Density-matrix bounds for the cyanomethyl radical (H₂CCN) as C1–C2–N bends, (5e, 5o)

The model geometry is planar C2v, with these bond lengths in Å: C1–C2 1.39; C2–N 1.17; C1–H1, C1–H2 1.09. Angles: C1–C2–N 180°, H1–C1–C2 120°. From there the angle C1–C2–N is set to θ = 90°, 105°, 120°, 135°, 150°, 165° and 180°, the two arms turning rigidly in the molecular plane, so that the dihedral H1–C1–C2–N is 0°. At each point H is the Coulomb Hamiltonian of 5 electrons in the 5 natural orbitals of a ²A″ CASSCF/cc-pVDZ solution, with 8 inner orbitals (8 a′) kept full. This finite model is defined by its integrals in double precision, and its lower bounds say nothing about the continuum.

Orbitals at 165° (Cs labels; main atomic weights):
1 (a″): π(C2–N); C2 2p 48%, N 2p 44%
2 (a′): in-plane π(C2–N); N 2p 53%, C2 2p 44%
3 (a″): π on C1; C1 2p 81%, N 2p 18%
4 (a′): in-plane π*(C2–N); C2 2p 48%, N 2p 46%
5 (a″): π*(C1–C2, C2–N); C2 2p 51%, N 2p 38%

E(θ) is H's lowest doublet eigenvalue, in millihartree (mEh) from −131.296 hartree. The correlation energy will mean its depth below Φ, the high-spin determinant of these orbitals with most weight in that state. How do the lower bounds hold up along this path, and what do they prove about its shape?

Energy bounds are rounded outwards (lower ones down, upper ones up). The gaps and percentages that follow come from the printed numbers.

⟨H⟩ is linear in the one- and two-electron density matrices (the moments), so its minimum under conditions that every state obeys is a lower bound, here certified in interval arithmetic. The minimizing moments are called the optimum. With annihilators a, occupations n = a†a and their total N, ⟨B†B⟩ ≥ 0 for any linear combination B of monomials aa (D), a†a† (Q) or a†a (G). For aaa (T1) or a†aa (T2), the three-electron terms cancel in ⟨B†B + BB†⟩ ≥ 0. With S_z = S = 1/2, the sum rules are ⟨X(N↑ − 3)⟩ = ⟨X(N↓ − 2)⟩ = ⟨XS₊⟩ = 0 for X = 1 or a†a.

Full CI gives the trial state Ψ (²A″), which is numerically exact, so the gaps below are the lower bounds' own slack.
θ | natural occupations | weight of Φ | correlation energy | E ≤
90° | 1.94 1.91 1.00 0.09 0.06 | 0.92 | 87.6 | 42.489
105° | 1.93 1.89 1.00 0.11 0.07 | 0.90 | 99.0 | −7.114
120° | 1.93 1.89 1.00 0.11 0.07 | 0.90 | 99.4 | −42.516
135° | 1.93 1.91 1.00 0.09 0.07 | 0.91 | 96.2 | −66.191
150° | 1.93 1.92 1.00 0.08 0.06 | 0.92 | 92.2 | −80.903
165° | 1.93 1.93 1.00 0.07 0.06 | 0.92 | 88.7 | −88.642
180° | 1.93 1.93 1.00 0.07 0.06 | 0.93 | 87.2 | −90.933

Lower bounds, with each gap as a share of the correlation energy:
θ | DQ | DQG | DQG+T1 | DQG+T1+T2
90° | −181 (255%) | 37.59 (5.6%) | 40.771 (2.0%) | 41.944 (0.62%)
105° | −249 (244%) | −12.28 (5.2%) | −9.13 (2.0%) | −7.780 (0.67%)
120° | −284 (243%) | −47.21 (4.7%) | −44.60 (2.1%) | −43.244 (0.73%)
135° | −302 (245%) | −70.36 (4.3%) | −68.26 (2.2%) | −66.936 (0.77%)
150° | −309 (247%) | −84.63 (4.0%) | −82.92 (2.2%) | −81.630 (0.79%)
165° | −311 (251%) | −92.04 (3.8%) | −90.597 (2.2%) | −89.337 (0.78%)
180° | −311 (252%) | −94.21 (3.8%) | −92.874 (2.2%) | −91.611 (0.78%)
mean seconds | 0.03 | 0.06 | 0.09 | 0.4

Next is the DQG optimum, uncertified. An eigenvalue is the least value of a condition's mean square over B with coefficients of norm 1 (– if above −10⁻⁵).
θ | DQG gap | largest difference from Ψ's occupations | T1 eigenvalue | T2 eigenvalue | gap closed by T1
90° | 4.899 | 0.012 | −0.010 | −0.014 | 65%
105° | 5.166 | 0.013 | −0.011 | −0.015 | 61%
120° | 4.694 | 0.011 | −0.0079 | −0.012 | 56%
135° | 4.169 | 0.0095 | −0.0062 | −0.0099 | 50%
150° | 3.727 | 0.0082 | −0.0056 | −0.0086 | 46%
165° | 3.398 | 0.0072 | −0.0049 | −0.0074 | 42%
180° | 3.277 | 0.0069 | −0.0045 | −0.0068 | 41%

At 90°, Ψ has the leading weights |22100⟩ 0.917, |20120⟩ 0.028, |11111⟩ 0.019 (digits are occupations of that point's natural orbitals, in order). The DQG optimum violates T1, for example on orbitals 1 [π(C2–N)], 2 [in-plane π(C2–N)], 4 [in-plane π*(C2–N)] and 5 [π*(C1–C2, C2–N)]. Take B₁ = a₄↓a₄↑a₁↑ and B₂ = a₅↑a₄↑a₂↓ (braces are anticommutators).
rounded mean of | Ψ | DQG
{B₁†, B₁} = n₁↑n₄↑n₄↓ + (1−n₁↑)(1−n₄↑)(1−n₄↓) = 1 − n₁↑ − n₄↑ − n₄↓ + n₁↑n₄↑ + n₁↑n₄↓ + n₄↑n₄↓ | 0.044 | 0.051
{B₂†, B₂} = n₂↓n₄↑n₅↑ + (1−n₂↓)(1−n₄↑)(1−n₅↑) | 0.005 | 0.001
{B₁†, B₂} = [n₄↑ + (1−n₄↑)]a†₁↑a†₄↓a₅↑a₂↓ = a†₁↑a†₄↓a₅↑a₂↓ | 0.012 | 0.017
In the last column the cross term's size exceeds the Cauchy–Schwarz limit √(0.051×0.001) = 0.007. For B = B₁ − 3B₂, ⟨B†B + BB†⟩ = 0.051 + 9×0.001 − 6×0.017 = −0.042, against 0.017 in Ψ. Alone, this 2×2 block, the better of two tried, gives E ≥ 37.64, closing 1.0% of the gap.

At 105°, where the DQG gap is largest in mEh, Ψ has the leading weights |22100⟩ 0.902, |20120⟩ 0.039, |11111⟩ 0.020. The DQG optimum violates T1, for example on orbitals 2 [in-plane π(C2–N)], 4 [in-plane π*(C2–N)] and 5 [π*(C1–C2, C2–N)]. Take B₁ = a₅↓a₄↑a₂↑ and B₂ = a₅↑a₄↑a₂↓.
rounded mean of | Ψ | DQG
{B₁†, B₁} = n₂↑n₄↑n₅↓ + (1−n₂↑)(1−n₄↑)(1−n₅↓) = 1 − n₂↑ − n₄↑ − n₅↓ + n₂↑n₄↑ + n₂↑n₅↓ + n₄↑n₅↓ | 0.0034 | 0.0035
{B₂†, B₂} = n₂↓n₄↑n₅↑ + (1−n₂↓)(1−n₄↑)(1−n₅↑) | 0.0048 | 0.0014
{B₁†, B₂} = [n₄↑ + (1−n₄↑)]a†₂↑a†₅↓a₅↑a₂↓ = a†₂↑a†₅↓a₅↑a₂↓ | 0.0036 | 0.0055
In the last column the cross term's size exceeds the Cauchy–Schwarz limit √(0.0035×0.0014) = 0.0022. For B = B₁ − B₂, ⟨B†B + BB†⟩ = 0.0035 + 0.0014 − 2×0.0055 = −0.0061, against 0.0010 in Ψ. Alone, this 2×2 block gives E ≥ −12.22, closing 1.2% of the gap.

That optimum also violates T2, for example on orbitals 1 [π(C2–N)], 2 [in-plane π(C2–N)] and 4 [in-plane π*(C2–N)]. Take B₁ = a†₁↓a₄↓a₂↓ and B₂ = a†₁↑a₄↑a₂↓.
rounded mean of | Ψ | DQG
{B₁†, B₁} = (1−n₁↓)n₂↓n₄↓ + n₁↓(1−n₂↓)(1−n₄↓) = n₁↓ − n₁↓n₂↓ − n₁↓n₄↓ + n₂↓n₄↓ | 0.0064 | 0.0038
{B₂†, B₂} = (1−n₁↑)n₂↓n₄↑ + n₁↑(1−n₂↓)(1−n₄↑) | 0.0071 | 0.0027
{B₁†, B₂} = −[n₂↓ + (1−n₂↓)]a†₁↑a†₄↓a₄↑a₁↓ = −a†₁↑a†₄↓a₄↑a₁↓ | −0.0038 | −0.0059
In the last column the cross term's size exceeds the Cauchy–Schwarz limit √(0.0038×0.0027) = 0.0032. For B = B₁ + B₂, ⟨B†B + BB†⟩ = 0.0038 + 0.0027 − 2×0.0059 = −0.0053, against 0.0059 in Ψ. Alone, this 2×2 block gives E ≥ −12.24, closing 0.8% of the gap.

At 165°, Ψ has the leading weights |22100⟩ 0.925, |20120⟩ 0.020, |11111⟩ 0.017. The DQG optimum violates T1, for example on orbitals 2 [in-plane π(C2–N)], 3 [π on C1], 4 [in-plane π*(C2–N)] and 5 [π*(C1–C2, C2–N)]. Take B₁ = a₄↓a₃↓a₂↑, B₂ = a₅↓a₄↓a₂↑ and B₃ = a₅↑a₄↓a₂↓.
rounded mean of | Ψ | DQG
{B₁†, B₁} = n₂↑n₃↓n₄↓ + (1−n₂↑)(1−n₃↓)(1−n₄↓) = 1 − n₂↑ − n₃↓ − n₄↓ + n₂↑n₃↓ + n₂↑n₄↓ + n₃↓n₄↓ | 0.0099 | 0.0101
{B₂†, B₂} = n₂↑n₄↓n₅↓ + (1−n₂↑)(1−n₄↓)(1−n₅↓) | 0.0076 | 0.0065
{B₃†, B₃} = n₂↓n₄↓n₅↑ + (1−n₂↓)(1−n₄↓)(1−n₅↑) | 0.0021 | 0.0020
{B₁†, B₂} = −[n₂↑n₄↓ − (1−n₂↑)(1−n₄↓)]a†₃↓a₅↓ = (1 − n₂↑ − n₄↓)a†₃↓a₅↓ | −0.0022 | −0.0022
{B₁†, B₃} = −[n₄↓ + (1−n₄↓)]a†₂↑a†₃↓a₅↑a₂↓ = −a†₂↑a†₃↓a₅↑a₂↓ | 0.0020 | 0.0034
{B₂†, B₃} = [n₄↓ + (1−n₄↓)]a†₂↑a†₅↓a₅↑a₂↓ = a†₂↑a†₅↓a₅↑a₂↓ | 0.0028 | 0.0038
For B = B₁ + B₂ − 2B₃, the last column gives ⟨B†B + BB†⟩ = 0.0101 + 0.0065 + 4×0.0020 − 2×0.0022 − 4×0.0034 − 4×0.0038 = −0.0086, against 0.0023 in Ψ. Alone, this 3×3 block gives E ≥ −92.02, closing 0.6% of the gap.

That optimum also violates T2, for example on orbitals 1 [π(C2–N)], 2 [in-plane π(C2–N)], 4 [in-plane π*(C2–N)] and 5 [π*(C1–C2, C2–N)]. Take B₁ = a†₁↓a₂↓a₂↑ and B₂ = a†₅↑a₄↑a₂↑.
rounded mean of | Ψ | DQG
{B₁†, B₁} = (1−n₁↓)n₂↑n₂↓ + n₁↓(1−n₂↑)(1−n₂↓) = n₁↓ − n₁↓n₂↑ − n₁↓n₂↓ + n₂↑n₂↓ | 0.0473 | 0.0475
{B₂†, B₂} = n₂↑n₄↑(1−n₅↑) + (1−n₂↑)(1−n₄↑)n₅↑ | 0.0028 | 0.0014
{B₁†, B₂} = [n₂↑ + (1−n₂↑)]a†₂↓a†₅↑a₄↑a₁↓ = a†₂↓a†₅↑a₄↑a₁↓ | 0.0094 | 0.0108
In the last column the cross term's size exceeds the Cauchy–Schwarz limit √(0.0475×0.0014) = 0.0082. For B = B₁ − 4B₂, ⟨B†B + BB†⟩ = 0.0475 + 16×0.0014 − 8×0.0108 = −0.0165, against 0.0169 in Ψ. Alone, this 2×2 block gains next to nothing.

One point's lower bound and another's upper bound enclose E(90°) − E(180°), which the trial energies put at 133.422.
conditions | at least | at most | width over that
DQG | 37.59 − (−90.933) = 128.523 | 42.489 − (−94.21) = 136.699 | 6.1%
DQG+T1 | 40.771 − (−90.933) = 131.704 | 42.489 − (−92.874) = 135.363 | 2.7%
DQG+T1+T2 | 41.944 − (−90.933) = 132.877 | 42.489 − (−91.611) = 134.1 | 0.92%
DQG+T1 proves that 180° is the lowest of these points in this orbital space, whereas DQG cannot rule out 165°.